5 + 10 + 1 unequal charges on the sphere S² with the logarithmic repulsion −ln r

16 classical particles lie on the unit sphere in ℝ³: 5 of kind A with charge q = 1, 10 of kind B with charge q = 4 and 1 of kind C with charge q = 6. A pair at chord distance r has the energy qq′ times −ln r. Enclose the lowest total energy E₀.

Bounds are rounded outwards (lower ones down, upper ones up). Unless stated otherwise, gaps come from the printed bounds.

With t = x·y = 1 − r²/2, two unit charges have f(t) = −½ ln(2 − 2t). The zonal polynomials of S² are P₁ = t, P₂ = (3t² − 1)/2, P₃ = (5t³ − 3t)/2, P₄ = (35t⁴ − 30t² + 3)/8, … By the addition theorem, Σ_ij z_i z_j P_k(t_ij) ≥ 0 for any weights z.

First take z = q. Then any h = Σ c_k P_k ≤ f with c₁, c₂, … ≥ 0 gives E₀ ≥ [2601c₀ − 201h(1)]/2, as Σq = 51 and Σq² = 201. That is the Delsarte–Yudin problem for M = 867/67 ≈ 12.94 equal particles. If their low multipoles vanished, a particle's partners would have Σ t^j = M⟨t^j⟩ − 1, with the uniform average ⟨t^j⟩, that is −1, 3.3134, −1, 1.5881, −1, 0.8486, … The best h of degree m touches f at the nodes t of their Gauss or Radau rule, with weights w, and proves 100.5 Σ w f. The table uses the unrounded t and w.
m | t (w) | f(t) | lower bound
1 | −0.084 (11.94) | −0.3868 | −464.2
2 | −1 (2.91), 0.211 (9.03) | −0.6931, −0.2278 | −409.5
3 | −0.633 (5.65), 0.409 (6.29) | −0.5917, −0.08361 | −388.74
4 | −1 (1.15), −0.421 (5.56), 0.475 (5.23) | −0.6931, −0.5222, −0.02427 | −384.44
5 | −0.902 (1.86), −0.347 (5.07), 0.487 (5.01) | −0.6680, −0.4954, −0.01276 | −383.96

A single h touches f at the same t for all pairs, whatever their charges. Instead give pairs of the kinds a and b their own h_ab = c_ab + Σ G_k[a, b] P_k ≤ f. If the matrices G_k are positive semidefinite, each multipole term T_k = ½ Σ_ij q_i q_j G_k[a_i, a_j] P_k(t_ij) is nonnegative, and E is a constant plus Σ_pairs qq′(f − h_ab) + Σ T_k. A certificate of degree 3, checked in interval arithmetic, is
h_AA = −0.24678 + 0.6598 P₁ + 0.2681 P₂ + 0.1376 P₃
h_AB = −0.24584 + 0.6308 P₁ + 0.2356 P₂ + 0.0923 P₃
h_AC = −0.2491 + 0.611 P₁ + 0.2136 P₂ + 0.0708 P₃
h_BB = −0.25083 + 0.6033 P₁ + 0.2071 P₂ + 0.0632 P₃
h_BC = −0.25643 + 0.5842 P₁ + 0.1877 P₂ + 0.0486 P₃
The lone C has no pair of its own, and G_k[C, C] = 0.5659, 0.1702, 0.0374. The G_k pass an exact positivity test, with determinants 1.1×10⁻⁸, 3.3×10⁻¹⁰, 2.8×10⁻⁹. The constant is qq′c_ab for each pair, less ½q² Σ_k G_k[a, a] for each particle:
E₀ ≥ 10 × (−0.24678) + 200 × (−0.24584) + 30 × (−0.2491) + 720 × (−0.25083) + 240 × (−0.25643) − 2.5 × 1.0655 − 80 × 0.8736 − 18 × 0.7735 = −387.72435.

Semidefinite programs give the best certificates. The middle columns are the dual optimum's nearest shell with at least 0.05 partners, as t (partners), and are uncertified.
degree | A around A | A around B | A around C | B around B | B around C | lower bound | seconds
1 | 0.04 (4) | −0.021 (5) | −0.067 (5) | −0.086 (9) | −0.135 (10) | −463.8 | 0.1
2 | 0.388 (3.13) | 0.301 (4) | 0.236 (1.95) | 0.206 (6.68) | 0.133 (8.15) | −408.9 | 0.09
3 | 0.641 (3.65) | 0.527 (2.42) | 0.433 (1.69) | 0.399 (4.8) | 0.295 (5.86) | −387.68 | 0.1
4 | 0.749 (3.67) | 0.617 (1.81) | 0.492 (0.85) | 0.459 (4.07) | 0.328 (5.55) | −382.95 | 0.1
6 | 0.851 (1.86) | 0.664 (1.49) | 0.578 (1.92) | 0.464 (4.05) | 0.344 (4.82) | −381.671 | 0.2
10 | 0.869 (0.39) | 0.695 (1.58) | 0.595 (2.22) | 0.467 (3.83) | 0.347 (4.48) | −381.359 | 0.6
18 | 0.869 (0.41) | 0.695 (1.56) | 0.595 (2.24) | 0.467 (3.84) | 0.347 (4.46) | −381.358 | 1.1

The best of 800 numerical descents (point group Cs) has its nearest pairs in these ranges (up to four in a row).
pairs | t (partners) | energy of all such pairs
A around A | 0.37 (0.4), 0.24 to 0.23 (1.2), −0.03 (0.8), −0.72 (0.8) | −3.9917
A around B | 0.72 to 0.65 (1.9), 0.06 (0.2), −0.01 (0.2), −0.08 to −0.11 (0.6) | −44.0348
A around C | 0.61 (1), −0.27 (2), −0.46 (2) | −11.2584
B around B | 0.52 to 0.41 (3.4), 0.02 to −0.01 (0.8), −0.09 to −0.13 (1), −0.34 to −0.63 (2.4) | −237.3230
B around C | 0.38 to 0.34 (4), 0.28 (1), −0.15 (1), −0.55 (2) | −84.5538
So −381.358 ≤ E₀ ≤ −381.161. Relative to the correlation energy (the 149.4 saved over random positions), the gap is 1.9% with a single h of degree 5, and with matrices 55% at degree 1, 19% at 2, 4.4% at 3, 1.2% at 4, 0.34% at 6, 0.13% at 10 and 0.13% at 18.

From unrounded values, the last gap comes from f − h on BB pairs (21%), T₇ (11%), f − h on AB pairs (10%), T₃ (9%) and other terms, each no larger (49% in all). In the degree-18 certificate, the top eigenvectors of G₁, G₂, …, times the charges, weight a C 5.41, 4.32, 2.9, 1.36, −0.03, −1.04, −1.48, −1.32 times as much as an A, against the charge ratio 6.